Delsarte–Yudin bounds for 21 particles on a circle with the flat-topped repulsion exp(−(r/0.8)⁴)

N = 21 classical particles lie on the unit circle in ℝ², and r is the chord between two. The energy E sums exp(−(r/0.8)⁴) over all 210 pairs, and E₀ is its minimum. Particles may coincide.

Bounds are rounded outwards (lower ones down, upper ones up). Gaps and the slack on the trial come from the printed bounds, and shares of the slack are rounded so that they add up.

Write exp(−(r/0.8)⁴) as f(t), with t = x·y = 1 − r²/2. For a pair at the angle θ put P_k(t) = cos kθ. By the addition theorem, each structure factor S_k = 1 + (2/21) Σ_pairs P_k(t) is a sum of squares. For h = Σ c_k P_k,
E = 220.5 c₀ − 10.5 h(1) + Σ_pairs (f − h) + 10.5 Σ_(k≥1) c_k S_k,
so E₀ ≥ 220.5 c₀ − 10.5 h(1) if h ≤ f and c₁, c₂, … ≥ 0. Numerically f = 0.238 + 0.422 P₁ + 0.288 P₂ + 0.134 P₃ + 0.0168 P₄ − 0.0381 P₅ − 0.0420 P₆ − 0.0230 P₇ + … The negative P₅ term rules out h = f.

Linear programs find h, and interval arithmetic proves h ≤ f. The dual optimum (uncertified) gives a particle w partners at each contact point t, and its first negative S_k shows the least degree worth trying next.
degree | t (w) with w ≥ 0.01 | f(t) | lower bound | next S_k ≤ −0.002 (k ≤ 30) | seconds
1 | −0.05 (20) | 2×10⁻⁵ | 0.004 | S₂ = −19 | 0.05
2 | −1 (6.9), 0.447 (13.1) | <10⁻¹², 0.05 | 6.9 | S₃ = −19 | 0.03
3 | −0.742 (9.8), 0.532 (8.5), 1 (1.7) | <10⁻¹², 0.118, 1 | 28.47 | S₄ = −12 | 0.03
4 | −1 (3.3), −0.54 (6.8), 0.463 (7.2), 1 (2.7) | <10⁻¹², 9×10⁻¹¹, 0.06, 1 | 32.480 | S₇ = −3.2 | 0.04
7 | −0.986 (3.6), −0.52 (6.6), 0.469 (7.1), 1 (2.6) | <10⁻¹², 2×10⁻¹⁰, 0.064, 1 | 32.532 | S₈ = −2.9 | 0.05
9 | −0.996 (3.5), −0.529 (6.3), −0.279 (0.63), 0.489 (7), 1 (2.6) | <10⁻¹², 1×10⁻¹⁰, 1×10⁻⁷, 0.078, 1 | 32.633 | S₁₀ = −1.3 | 0.07
12 | −1 (3.5), −0.5 (7), 0.5 (7), 1 (2.5) | <10⁻¹², 3×10⁻¹⁰, 0.087, 1 | 32.647 | – | 0.1

The best of 300 descents puts the particles on 6 sites, to within r = 0.02: 3 sites holding 4 and 3 sites holding 3. Pairs of sites lie at t = −1 (×1), −0.996 (×2), −0.577 (×1), −0.541 (×2), −0.460 (×2), −0.414 (×1), 0.460 (×2), 0.498 (×2), 0.541 (×2). Its S_k start 0.098, 0.00047, 0.047, 0.0069, 1.1, 20, 0.18. Its verified energy gives 32.647 ≤ E₀ ≤ 33.202. Random positions average 49.92, so the correlation energy (the amount that the upper bound saves) is 16.72. Relative to the correlation energy, the gap is 199% at degree 1, 157% at 2, 28% at 3, 4.3% at 4, 4.0% at 7, 3.4% at 9 and 3.3% at 12.

A short certificate is exactly
h = 0.19556 + 0.3546 P₁ + 0.2541 P₂ + 0.134 P₃ + 0.0417 P₄ + 0.0077 P₇ + 0.0085 P₈ + 0.0037 P₉,
with h ≤ f proved on 20 subintervals. It has h(1) = 0.99986 against f(1) = 1, so E₀ ≥ 32.622. Its slack on the trial is 0.580. From unrounded values, the S_k supply 77.5% of that, including S₁ (62.7%), S₃ (11.3%) and S₇ (2.5%). The table shares out the rest, assigning the trial's pairs to the nearest local minimum of f − h.
t | P₁, P₂, P₃, P₄, P₇, P₈, P₉ | f | h | pairs | share of slack
−0.993 | −0.993, 0.972, −0.938, 0.89, −0.676, 0.584, −0.484 | <10⁻¹² | −0.00010 | 36 | 0.7%
−0.52 | −0.52, −0.459, 0.998, −0.578, −0.634, −0.331, 0.978 | 2×10⁻¹⁰ | −0.00003 | 73 | 1.2%
−0.287 | −0.287, −0.835, 0.766, 0.395, 0.893, −0.687, −0.498 | 9×10⁻⁸ | −0.00007 | 0 | 0%
0.489 | 0.489, −0.522, −0.999, −0.456, 0.421, −0.585, −0.994 | 0.07808 | 0.07808 | 74 | 19.9%
1 | 1, 1, 1, 1, 1, 1, 1 | 1.00000 | 0.99986 | 27 | 0.7%

The same h gives E₀ ≥ 0.09778N² − 0.49993N for every N.
N | lower | trial's sites × occupancy | upper
19 | 25.799 | 1×4 + 5×3 | 26.156
20 | 29.113 | 2×4 + 4×3 | 29.648
21 | 32.622 | 3×4 + 3×3 | 33.202
22 | 36.327 | 4×4 + 2×3 | 36.835
23 | 40.227 | 5×4 + 1×3 | 40.565

Must particles come close? If all pairs have r ≥ r₀, h ≤ f is only needed there, and degree 30 gives E ≥ 32.694 for r₀ = 0.02, E ≥ 32.940 for r₀ = 0.05 and E ≥ 34.75 for r₀ = 0.1. The last exceeds the upper bound, so every ground state has a pair with r < 0.1.